A sum of squares for the extended Hubbard model on a hexagon

The operator cᵢσ removes an electron of spin σ, with nᵢσ = c†ᵢσcᵢσ and nᵢ = nᵢ↑ + nᵢ↓. Summing over both spins, over all sites and over the bonds 1–2, 1–6, 2–3, 3–4, 4–5, 5–6, H = −Σ t(c†ᵢσcⱼσ + h.c.) + Σ U nᵢ↑nᵢ↓ + Σ V nᵢnⱼ. There are N particles. Enclose the lowest eigenvalue E₀ for
  t = 3; U = 1; V = 2; N = 6

Bounds are rounded outwards (lower ones down, upper ones up). Percentages come from the rounded numbers as printed.

The aim is to write the energy as a constant plus squares A†A, whose means cannot be negative. H is unchanged by complex conjugation, ↑ ↔ ↓ and the site permutations (1 2 3 4 5 6) and (1 3)(4 6). Average the ground state over the group that these generate, and write ≃ between operators that then have equal means. Then H ≃ −72c†₁↑c₂↑ + 6n₁↑n₁↓ + 24n₁↑n₂↑ + 24n₁↑n₂↓. Take
  A₁ = 5 − 2n₄↑ − n₄↓ − 6n₅↑ + 2c†₅↑c₆↑ − 4c†₆↑c₅↑ + n₁↑n₆↑
    A₁†A₁ = 25 − 16n₄↑ − 9n₄↓ − 8n₅↑ + 4n₆↑ + 11n₁↑n₆↑ + 4n₄↑n₄↓ + 24n₄↑n₅↑ + 12n₄↓n₅↑ − 20n₅↑n₆↑ − 4n₁↑n₄↑n₆↑ − 2n₁↑n₄↓n₆↑ − 12n₁↑n₅↑n₆↑ − (22c†₅↑c₆↑ + 4n₁↑c†₅↑c₆↑ − 4n₄↑c†₅↑c₆↑ − 2n₄↓c†₅↑c₆↑ + h.c.) ≃ 25 − 29n₁↑ − 44c†₁↑c₂↑ + 4n₁↑n₁↓ + 15n₁↑n₂↑ + 12n₁↑n₂↓ + 4n₁↑c†₂↓c₃↓ − 12n₁↑n₂↑n₃↑ − 4n₁↑n₂↑n₄↑ − 2n₁↑n₂↑n₄↓
  A₂ = 3c†₄↓c₃↓ − 5n₄↓n₅↑
    A₂†A₂ = 9n₃↓ − 9n₃↓n₄↓ + 25n₄↓n₅↑ − (15n₅↑c†₃↓c₄↓ + h.c.) ≃ 9n₁↑ − 9n₁↑n₂↑ + 25n₁↑n₂↓ − 30n₁↑c†₂↓c₃↓
  (Σn − 6) ≃ −6 + 12n₁↑, whose mean is 0
Let W = 16A₁†A₁ + 2A₂†A₂ + 37(Σn − 6), and compare it with the energy term by term:
operator | coefficient in W | in 10H
c†₁↑c₂↑ | 16·(−44) = −704 | −720
n₁↑n₁↓ | 16·4 = 64 | 60
n₁↑n₂↑ | 16·15 + 2·(−9) = 222 | 240
n₁↑n₂↓ | 16·12 + 2·25 = 242 | 240
n₁↑ | 16·(−29) + 2·9 + 37·12 = −2 | 0
n₁↑n₂↑n₄↑ | 16·(−4) = −64 | 0
n₁↑c†₂↓c₃↓ | 16·4 + 2·(−30) = 4 | 0
n₁↑n₂↑n₄↓ | 16·(−2) = −32 | 0
n₁↑n₂↑n₃↑ | 16·(−12) = −192 | 0
1 | 16·25 + 37·(−6) = 178 | 0
So 10H ≃ W − 178 + 2n₁↑ − 16c†₁↑c₂↑ − 4n₁↑n₁↓ + 18n₁↑n₂↑ − 2n₁↑n₂↓ − 4n₁↑c†₂↓c₃↓ + 192n₁↑n₂↑n₃↑ + 64n₁↑n₂↑n₄↑ + 32n₁↑n₂↑n₄↓. As ⟨W⟩ ≥ 0 and products of n's have means in [0, 1] and the other terms in [−½, ½], E₀ ≥ (−178 − 8 − 4 − 2 − 2)/10 = −97/5 = −19.4.

For an upper bound, fill the orthogonal orbitals (−1, −1, 0, 1, 1, 0), (1, 1, 1, 1, 1, 1) and (−1, 1, 2, 1, −1, −2) with both spins. Then γᵢⱼ = ⟨c†ᵢcⱼ⟩ for one spin is the sum of vᵢvⱼ/|v|² over the orbitals v, so γ₁₁ = γ₂₂ = γ₃₃ = γ₄₄ = γ₅₅ = γ₆₆ = 1/2, γ₁₂ = γ₁₆ = γ₂₃ = γ₃₄ = γ₄₅ = γ₅₆ = 1/3. By Wick's theorem, ⟨nᵢnⱼ⟩ = γᵢᵢγⱼⱼ − γᵢⱼ², without the last term for opposite spins, so ⟨n₁↑n₁↓⟩ = ⟨n₂↑n₂↓⟩ = ⟨n₃↑n₃↓⟩ = ⟨n₄↑n₄↓⟩ = ⟨n₅↑n₅↓⟩ = ⟨n₆↑n₆↓⟩ = ⟨n₁↑n₂↓⟩ = ⟨n₁↓n₂↑⟩ = ⟨n₁↑n₆↓⟩ = ⟨n₁↓n₆↑⟩ = ⟨n₂↑n₃↓⟩ = ⟨n₂↓n₃↑⟩ = ⟨n₃↑n₄↓⟩ = ⟨n₃↓n₄↑⟩ = ⟨n₄↑n₅↓⟩ = ⟨n₄↓n₅↑⟩ = ⟨n₅↑n₆↓⟩ = ⟨n₅↓n₆↑⟩ = 1/4, ⟨n₁↑n₂↑⟩ = ⟨n₁↓n₂↓⟩ = ⟨n₁↑n₆↑⟩ = ⟨n₁↓n₆↓⟩ = ⟨n₂↑n₃↑⟩ = ⟨n₂↓n₃↓⟩ = ⟨n₃↑n₄↑⟩ = ⟨n₃↓n₄↓⟩ = ⟨n₄↑n₅↑⟩ = ⟨n₄↓n₅↓⟩ = ⟨n₅↑n₆↑⟩ = ⟨n₅↓n₆↓⟩ = 5/36. This gives −72·(1/3) = −24 from the hopping and 30·(1/4) + 24·(5/36) = 65/6 from the interaction. So ⟨H⟩ = −79/6 ≤ −13.1666.

Hence −19.4 ≤ E₀ ≤ −13.1666, a gap of 26% of the energy that the trial state gains by hopping (24). Numerically (uncertified) E₀ ≈ −13.6379, so the lower bound has 92% of the slack.